Three to six bosons with a Yukawa potential: energy bounds

N bosons move in the three-dimensional continuum at zero total momentum, with H = Σpᵢ²/2m + Σv(rᵢⱼ) and
v(r) = −0.8 exp(−r)/r.
Units are ħ = m = 1. Bound the ground-state energy E for N = 3 to 6, and decide which clusters are stable.

Bounds are rounded outwards (lower ones down, upper ones up), with pair levels rounded down. Percentages come from the printed numbers.

Pair bounds. E is at least the number of pairs times the lowest level of h = −a∇² + v. Dropping each pair's overall motion gives a = 1/(N − 1); the Hall–Post identity Σ(pᵢ − pⱼ)² = NΣpᵢ² − (Σpᵢ)² drops nothing and gives a = 2/N. From above, exp(−Σrᵢⱼ²/2Ns) gives each pair ⟨h⟩ = 3a/4s + ⟨v⟩. Percentages are gaps to the best upper bound, relative to its size.

N = 3. With a ≈ 0.6667, h has no bound state, so three particles cannot bind.

N = 4. With a = 0.5, h has no bound state, so four particles cannot bind.

N = 5. With a = 0.4, E ≥ 10 × (−0.00823) = −0.0823, but no trial state of negative energy was found.

N = 6. With a = 0.2, E ≥ 15 × (−0.23699) = −3.55485 (8594%); with a ≈ 0.3333, E ≥ 15 × (−0.03570) = −0.53550 (1210%, 0.02 s). No s was found that makes ⟨h⟩ negative.

Upper bounds from sums of K Gaussians exp(−Σcᵢⱼrᵢⱼ²), symmetrized as needed:
system | K | E ≤ | gap to the best lower bound | time
N = 6 | 2 | −0.01128 | 1282% | 8.4 s
N = 6 | 4 | −0.03452 | 1225% | 31 s
N = 6 | 7 | −0.04089 | 1210% | 113 s
Bases with ⟨H⟩ ≥ 0 are left out. Temple's inequality is not used, as it needs ⟨H²⟩, which for this potential and these states was not available in closed form.

Results. Two particles do not bind. For N = 3, there is no bound state. For N = 4, there is no bound state. For N = 5, binding is undecided. For N = 6, −0.53550 ≤ E ≤ −0.04089: stability against 5 + 1 is undecided, as that threshold may be as low as −0.0823.